Two electrons in a prolate quantum dot

Two electrons in a trap with frequencies 1.2, 1.2 and 1 have the relative Hamiltonian H = p² + ¼[1.44(x² + y²) + z²] + λ/r on ℝ³, in oscillator units, with λ = 9. E₁ ≤ E₂ ≤ … are its triplet levels that are even in z, with angular momentum 1 about that axis.

Bounds, including ρ, are rounded outwards (lower ones down, upper ones up). Gaps come from the printed numbers.

At λ = 0, the levels (i + ½) + 1.2(j + 1), with i even and j = 1, 3, …, begin with 2.9 at (0, 1), 4.9 at (2, 1), 5.3 at (0, 3), 6.9 at (4, 1), 7.3 at (2, 3), 7.7 at (0, 5), 8.9 at (6, 1), 9.3 at (4, 3), 9.7 at (2, 5) and 10.1 at (0, 7). The tangent 9/r ≥ 13.5/2.77 − 4.5r²/2.77³ takes 0.8469 off each squared trap frequency, leaving modes 0.3913 and 0.7701. So E₁ ≥ 6.609 from 4.8736 + 0.5 × 0.3913 + 2 × 0.7701 and E₂ ≥ 7.392 from 4.8736 + 2.5 × 0.3913 + 2 × 0.7701.

Trial functions are rᵏ Y(l, m = 1) exp(−0.275r²), with θ the angle from the z axis and |l| ≤ k ≤ D. H sends rᵏ to [l(l + 1) − k(k + 1)]rᵏ⁻² + λrᵏ⁻¹ + (1.1k + 1.65)rᵏ + (0.0575 − 0.11 cos²θ)rᵏ⁺², and between l = 1, 3 and 5, cos²θ has diagonal 1/5, 7/15, 19/39 and couplings √(8/175) and √(40/693).

Levels rise with λ, and if Eₙ₊₁ ≥ ρ, a state with mean η < ρ and variance σ² proves Eₙ ≥ η − σ²/(ρ − η). So start from E₁₀ ≥ 10.1, and raise λ while the Ritz value of E₉ (D = 28) stays under that.
λ | Ritz values just below η | η − σ²/(ρ − η) | from here on
1 | 7.65, 8.14, 9.21, 9.61 | 10.02202 − (2.44×10⁻²²)/(10.1 − 10.02202) | E₉ ≥ 10.022
2 | 7.57, 8.00, 8.57, 9.51 | 9.9076 − (8.8×10⁻²²)/(10.022 − 9.9076) | E₈ ≥ 9.907
3 | 6.72, 7.90, 8.34, 9.00 | 9.8035 − (7.0×10⁻²²)/(9.907 − 9.8035) | E₇ ≥ 9.803
4.75 | 6.68, 7.49, 8.44, 8.92 | 9.7238 − (2.3×10⁻²⁵)/(9.803 − 9.7238) | E₆ ≥ 9.723
7 | 6.26, 7.46, 8.41, 9.12 | 9.6520 − (5.7×10⁻²⁵)/(9.723 − 9.6520) | E₅ ≥ 9.651
8.5 | 6.87, 7.96, 8.99 | 9.5645 − (5.9×10⁻²⁴)/(9.651 − 9.5645) | E₄ ≥ 9.564

At λ = 9, take ρ = 9.564. On the lowest three Ritz vectors, each negative eigenvalue μ of H − ρ against (H − ρ)² gives one of Lehmann's lower bounds ρ + 1/μ, from E₃ down. E₁'s gap is relative to its Coulomb shift 4.16.
D | functions | E₃ | E₂ | E₁ | σ² for E₁ | gap | time
4 | 6 | [8.61, 9.23] | [8.03, 8.20] | [7.0599, 7.0636] | 0.0080 | 0.089% | 8 ms
6 | 12 | [9.167, 9.186] | [8.1201, 8.1252] | [7.061513, 7.061566] | 0.00013 | 0.0013% | 10 ms
8 | 20 | [9.18364, 9.18400] | [8.12321, 8.12332] | [7.06154007, 7.06154064] | 1.4×10⁻⁶ | 1.4×10⁻⁵% | 20 ms
12 | 42 | [9.183977209, 9.183977254] | [8.123292604, 8.123292616] | [7.061540431, 7.061540432] | 7.7×10⁻¹¹ | 2.4×10⁻⁸% | 30 ms
For E₁ alone, ρ = 7.392 would have served too. E₁'s trial state has weights 0.9631, 0.0364, 0.0005 in l = 1, 3, 5, and under 0.0001 in each other l.